Model of an ion on sidebands of two modes: lowest level of a sector

A doublet (σz = ±1, σ₊ = σ₋† = |↑⟩⟨↓|) couples to untruncated oscillators a and b. In units of a's quantum,
H = a†a + 0.75b†b + 0.25σz + 0.6(a²σ₊ + a†²σ₋) + (b†σ₊ + bσ₋).
Enclose the lowest energy E among the states that H connects to |0,0,↓⟩ (no quanta in a, none in b).

Bounds are rounded outwards (lower ones down, upper ones up). Gaps, misses and percentage errors come from the printed numbers.

a²σ₊ annihilates |0,0,↓⟩, and b†σ₊ and a†²σ₋ alternately generate |0,0,↓⟩, |0,1,↑⟩, |2,1,↓⟩, |2,2,↑⟩, |4,2,↓⟩, …. In this chain d(n) = ⟨n|H|n⟩ and β(n) = ⟨n−1|H|n⟩², counting sites from 0.
|2j,j,↓⟩: d(2j) = 2j + 0.75j − 0.25 = 2.75j − 0.25, β(2j) = 0.36(2j)(2j−1).
|2j,j+1,↑⟩: d(2j+1) = 2j + 0.75(j+1) + 0.25 = 2.75j + 1, β(2j+1) = j+1.
Thus d = −0.25, 1, 2.5, 3.75, 5.25, 6.5, 8, 9.25, … and β = 0, 1, 0.72, 2, 4.32, 3, 10.8, 4, ….

For any weight q > 0, a link can lower the energy by at most qψ(n)² + (β/q)ψ(n−1)², by a completed square. So H ≥ diag R, with R(n) = d(n) − q(n) − β(n+1)/q(n+1) and q(0) = 0. The weights q(2j) = 1.25(2j) and q(2j+1) = 1.6(j+1) give
R(2j) = 2.75j − 0.25 − 1.25(2j) − 0.625 = 0.25j − 0.875,
R(2j+1) = 2.75j + 1 − 1.6(j+1) − 0.288(2j+1) = 0.574j − 0.888.
So R = −0.875, −0.888, −0.625, −0.314, −0.375, … and E ≥ R(1) = −0.888.

Now keep sites 0 to 5 exact. For the tail, q(2j) = 1.25(2j) and q(2j+1) = 1.25(j+1) give
R(2j) = 2.75j − 0.25 − 1.25(2j) − 0.8 = 0.25j − 1.05,
R(2j+1) = 2.75j + 1 − 1.25(j+1) − 0.288(2j+1) = 0.924j − 0.538.
Beyond site 5, R(n) ≥ R(6) = −0.3 ≥ x = −0.87, so there the pivots of H − x, eliminated inwards by p(n) = d(n) − x − β(n+1)/p(n+1), are at least q(n). From q(6) = 7.5, rounding down:
p(5): 7.37 − 10.8/7.5 → 5.93
p(4): 6.12 − 3/5.93 → 5.614
p(3): 4.62 − 4.32/5.614 → 3.85
p(2): 3.37 − 2/3.85 → 2.85
p(1): 1.87 − 0.72/2.85 → 1.617
p(0): 0.62 − 1/1.617 → 0.001
All are positive, so E ≥ −0.87. The state ψ = (50, −31, 9, −3, 1) has Σψ² = 3552 and Σdψ² = −625 + 961 + 202.5 + 33.75 + 5.25 = 577.5, and the links subtract 2(1550√1 + 279√0.72 + 27√2 + 3√4.32) ≥ 3662.3, so ⟨H⟩ ≤ (577.5 − 3662.3)/3552 ≤ −0.868.

The coupling lowers the level by S = d(0) − E ≈ 0.619. Each row is a separate certificate, whose pivots keep more digits than the worked ones.
last site kept | lower (pivots) | upper (chain cut there) | gap/S | time
1 | −0.879 | −0.804 | 0.12 | 3 ms
2 | −0.877 | −0.858 | 0.031 | 3 ms
3 | −0.8691 | −0.8667 | 0.0039 | 5 ms
5 | −0.868783 | −0.868739 | 7.1e-5 | 4 ms
6 | −0.8687783 | −0.8687740 | 6.9e-6 | 5 ms
8 | −0.868776486 | −0.868776445 | 6.6e-8 | 4 ms

The bound −0.888 misses by 3.1% of S, of which 91.2% is ⟨R⟩ − R(1) and 8.8% the dropped squares. Uncertified, ⟨a†a⟩ ≈ 0.0561, ⟨b†b⟩ ≈ 0.301 and ⟨σz⟩ ≈ −0.455.

Second-order perturbation theory about site 0 gives −0.25 − 1/1.25 ≈ −1.050, which is too low by 29% of S. Fourth order adds (1/1.25²)(1/1.25 − 0.72/2.75) ≈ 0.344, and the sum, −0.706, is too high by 26% of S.

With the couplings scaled by λ, new round weights, and the miss and S taken from each row's upper bound:
λ | bound from the least R | E | its miss/S
0.25 | −0.30000 | [−0.29874, −0.29873] | 2.6%
0.5 | −0.4500 | [−0.4327, −0.4326] | 9.5%
1.5 | −2.050 | [−1.466, −1.465] | 48%
2 | −10.25 | [−3.28, −3.27] | 231%